A particle in a heptomino

· · A ·
B · C D
E F G ·

A to G are unit squares. Bound the lowest eigenvalue λ of the continuum −∇² in the lettered region, with ψ = 0 on its walls. How much does λ rise when one square is removed?

Bounds, including those on each rise, are rounded outwards (lower ones down, upper ones up). Gaps and rises come from the printed bounds.

Enlarging the region lowers λ, so the enclosing 4×3 box gives λ ≥ π²(1/16 + 1/9) ≥ 1.713. Rounding it into a disc of the same area 7 also lowers it (Faber–Krahn), so λ ≥ 2.4048²π/7 ≥ 2.595. Along a wall-to-wall chord of length ℓ, the kinetic energy is at least π²/ℓ² per unit probability. Summed over the axis-parallel chords through a point, 1/ℓ² is 1/9 + 1/9 = 2/9 in G; 1/9 + 1/4 = 13/36 in C and E; 1/9 + 1 = 10/9 in A and F; 1/4 + 1 = 5/4 in B and D. So λ ≥ 2π²/9 ≥ 2.193.

The inscribed 1×3 rectangle ACG gives λ ≤ 10π²/9 ≤ 10.97. A better trial state mixes the normalized ground states of four rectangles, each extended by zero: u₁ on ACG (1×3, level 10.97), u₂ on EFG (3×1, level 10.97), u₃ on BE (1×2, level 12.34) and u₄ on CD (2×1, level 12.34). Where they overlap, (∫uᵢuⱼ, ∫∇uᵢ·∇uⱼ) is (0.128, 0.282) for u₁u₂; (0.429, 1.54) for u₁u₄; (0.214, 0.767) for u₂u₃. These are rounded to the safe side, and ψ = 10u₁ + 5u₂ + 2u₃ + 7u₄ has ∫ψ² ≥ 255.14 and ∫|∇ψ|² ≤ 2284.41, so λ ≤ 8.954.

Hersch's method gives each shared edge its own number p, and adds p∫ψ² over that edge to the energy on one side and −p∫ψ² on the other, which changes nothing in total. Each square then separates into intervals with these Robin coefficients at their ends (∞ at walls), and λ is at least the lowest square's level. The table gives each interval's two coefficients and its ground state, with rounded constants and coordinates measured within the square, and adds up the exact levels, each rounded down.

square | x ends: ground state | y ends: ground state | level ≥
A | (∞, ∞): sin(πx) | (−1.9, ∞): sinh(1.80(1−y)) | 9.86 − 3.24 = 6.62
B | (∞, ∞): sin(πx) | (−1.9, ∞): sinh(1.80(1−y)) | 9.86 − 3.24 = 6.62
C | (∞, 1.9): sin(2.27x) | (0.3, 1.9): sin(1.23(1−y) + 0.58) | 5.14 + 1.52 = 6.66
D | (−1.9, ∞): sinh(1.80(1−x)) | (∞, ∞): sin(πy) | −3.24 + 9.86 = 6.62
E | (∞, −0.4): sin(1.26x) | (∞, 1.9): sin(2.27y) | 1.59 + 5.14 = 6.73
F | (0.4, −1.7): cosh(1.76x + 0.23) | (∞, ∞): sin(πy) | −3.12 + 9.86 = 6.74
G | (1.7, ∞): sin(2.22(1−x)) | (∞, −0.3): sin(1.35y) | 4.94 + 1.82 = 6.76

Hence λ ≥ 6.62, set by A, B and D. Subdividing tightens this. Each row below uses the optimal p on its grid for the lower bound, and Rayleigh–Ritz with piecewise biquadratic functions for the upper one. Graded parts grow as 1:3:5:… from both ends.

parts per side | numbers p | functions | lower | upper | gap/upper | time
1 | 6 | 13 | 6.69 | 8.00 | 16% | 7 ms
2 equal | 40 | 81 | 7.05 | 7.87 | 10% | 10 ms
4 equal | 192 | 385 | 7.39 | 7.79 | 5.1% | 20 ms
8 equal | 832 | 1665 | 7.58 | 7.76 | 2.3% | 60 ms
8 graded | 832 | 1665 | 7.658 | 7.742 | 1.1% | 60 ms
16 graded | 3456 | 6913 | 7.714 | 7.740 | 0.34% | 0.3 s

The certificate's 6.62 closes 78% of the gap between Faber–Krahn's 2.595 and the upper bound 7.740.

Removing a square can only raise λ. The same method encloses the new level, here for five of the squares, favouring the well-occupied ones, beside the (uncertified) probability that each held before. Rises are measured from [7.714, 7.740].

removed | probability | lower | upper | rise
A | 6.0% | 8.481 | 8.522 | 9.5% to 11%
C, which cuts off A and D | 55% | 9.380 | 9.407 | 21% to 22%
D | 10% | 8.939 | 8.968 | 15% to 17%
E, which cuts off B | 0.7% | 7.729 | 7.771 | at most 0.74%
G, which cuts off ACD | 22% | 9.611 | 9.641 | 24% to 25%